Temple's bound for H₆⁵⁺ as a triangle with spokes

Nuclei 1–3 (charge 1) are at height z = 0, 1.8 from the z axis, at azimuths 0°, 120° and 240°; nuclei 4–6 (charge 1) are at height z = 0, 5.4 from the z axis, at azimuths 0°, 120° and 240°. They are held fixed. An electron in ℝ³, at distances r₁, …, r₆ from them, has H = −½Δ − 1/r₁ − … − 1/r₆ in atomic units. We enclose its ground energy E from a trial function's mean ⟨H⟩ and variance σ².

Bounds are rounded outwards (lower ones down, upper ones up), and gaps come from the printed numbers. Each basis's ⟨H⟩ and Eckart's numerator are rounded up, and ρ and Eckart's denominator down.

The point group D₃h makes the sites within {1–3} and {4–6} equivalent. The distances, which the sums use unrounded, are
site | to 1 | to 2 | to 3 | to 4 | to 5 | to 6 | others' charge/distance, summed | ⟨H⟩ in its 1s orbital
1 | 0 | 3.12 | 3.12 | 3.6 | 6.49 | 6.49 | 1.23 | −1.72
4 | 3.6 | 6.49 | 6.49 | 0 | 9.35 | 9.35 | 0.800 | −1.30

The ground state has no node, so the group leaves it unchanged, and all trial functions below are invariant too. If ρ is at most the next level of that symmetry, then ⟨(H−E)(H−ρ)⟩ ≥ 0, so E ≥ ⟨H⟩ − σ²/(ρ − ⟨H⟩) once ⟨H⟩ < ρ. Birman–Schwinger with N Sturmian shells on each of the 6 sites and a bounded tail certifies these floors under the first three such levels:
N | lowest | second | third | time
2 | −3.57 | −3.56 | −2.47 | 50 ms
4 | −2.18 | −2.02 | −1.45 | 50 ms
6 | −1.94 | −1.57 | −1.16 | 60 ms
8 | −1.89 | −1.42 | −1.08 | 90 ms
12 | −1.87 | −1.35 | −1.04 | 0.5 s
19 | −1.864 | −1.333 | −1.028 | 11 s
So take ρ = −1.34.

As a first trial function u, add up
e^(−0.08rᵢ²) + 10e^(−0.4rᵢ²) + 7e^(−2.5rᵢ²) for i = 1–3;
e^(−0.4rᵢ²) for i = 4–6.
With T = −½Δ and V = T − H, normalized u has ⟨T⟩ = 0.371, ⟨V⟩ = 2.197, ‖Tu‖² = 0.587, 2⟨Tu,Vu⟩ = 2.621 and ⟨V²⟩ = 5.600. So ⟨H⟩ is in [−1.826, −1.825] and σ² = ‖Hu‖² − ⟨H⟩² ≈ 0.587 − 2.621 + 5.600 − 3.333, from unrounded integrals, is at most 0.234, which gives E ≥ −1.826 − 0.234/0.485 ≥ −2.31.

Now give each site Gaussians with exponents 0.02×2.5ʲ, j = 0–31 for s, 1–10 for p, 1–6 for d and 2–4 for f, and keep their combinations of that symmetry; the interval integrals take 15 s. Temple uses the Ritz vector, and Lehmann's bound is Temple's maximized over the basis, which grows in j or in angular momentum, whichever gives the smaller σ². The split is the percentage of σ² within 0.12 of a site, from 0.12 to 1.2, and beyond 1.2 (uncertified).
basis | size | ⟨H⟩ | σ² ≤ | split | Temple | Lehmann | its gap/(−E)
s, j≤3 | 8 | −1.793 | 0.280 | 34/53/13 | −2.42 | −2.28 | 26%
s, j≤6 | 14 | −1.841 | 0.214 | 78/16/6 | −2.27 | −2.15 | 17%
s, j≤10 | 22 | −1.843 | 0.0615 | 66/13/21 | −1.97 | −1.95 | 5.7%
s, j≤15 | 32 | −1.8438 | 0.0255 | 18/31/51 | −1.895 | −1.883 | 2.1%
sp, j≤15 | 52 | −1.8601 | 0.00704 | 57/12/31 | −1.874 | −1.873 | 0.69%
sp, j≤20 | 62 | −1.86017 | 0.00356 | 15/23/62 | −1.8671 | −1.8661 | 0.32%
spd, j≤20 | 86 | −1.861360 | 0.000572 | 71/11/18 | −1.86246 | −1.86235 | 0.053%
spd, j≤25 | 96 | −1.861360 | 0.000215 | 22/30/48 | −1.86178 | −1.86167 | 0.017%
spdf, j≤25 | 108 | −1.861382 | 8.41×10⁻⁵ | 54/19/27 | −1.86155 | −1.86151 | 0.0069%
spdf, j≤31 | 120 | −1.8613824 | 4.56×10⁻⁵ | 15/35/50 | −1.861470 | −1.861437 | 0.0029%
In the last row Temple's bound is 4.56×10⁻⁵/0.521 ≈ 8.8×10⁻⁵ under ⟨H⟩, and beats the Sturmian floor −1.864.

Raising the top exponent from 4.9 to 191 divides σ² by 3.5 and lifts Temple's bound by 0.30, while the unrounded ⟨H⟩ moves by 0.002. A missing cusp costs variance in proportion to (charge × ψ)² at the site. The best ψ has |ψ| = 0.32 at {1–3} and |ψ| = 0.014 at {4–6}, which, counting every site, predicts shares of 100% and <1%; within 0.12 of the sites, the row s, j≤6 has 100% and <1%.

Leaving out some of the 120 functions moves the two unrounded bounds as follows:
left out | ⟨H⟩ rises by | Lehmann falls by
j>10 | 7.4×10⁻⁶ | 0.064
exponents up to 0.05 | 2.9×10⁻⁷ | 1.6×10⁻⁶
p | 0.0018 | 0.0047
d | 0.00081 | 0.0030
f | 2.2×10⁻⁵ | 0.00015
those on {1–3} | 0.24 | 0.38
those on {4–6} | 0.00018 | 0.00012

The second level's floor from N = 4, −2.02, is under E itself and can't serve as ρ. With ρ = −1.57 from N = 6, Temple's last gap would be 0.00016 in place of 8.8×10⁻⁵. Ignoring symmetry, ρ couldn't exceed the first excited level, about −1.610 (uncertified), which would widen the gap at least 2.0-fold. Lehmann's method with two levels under ρ = −1.03 gives E ≥ −1.861416. Its floor for the second level of this symmetry, with the second Ritz value, puts that level in [−1.327906, −1.327871], which is [0.533476, 0.533545] above E. By Eckart's inequality, at most (⟨H⟩ − E)/(ρ − E) ≤ 3.4×10⁻⁵/0.521 ≤ 6.6×10⁻⁵ of the last Ritz vector's squared norm lies outside the true state. Altogether −1.861416 ≤ E ≤ −1.8613824.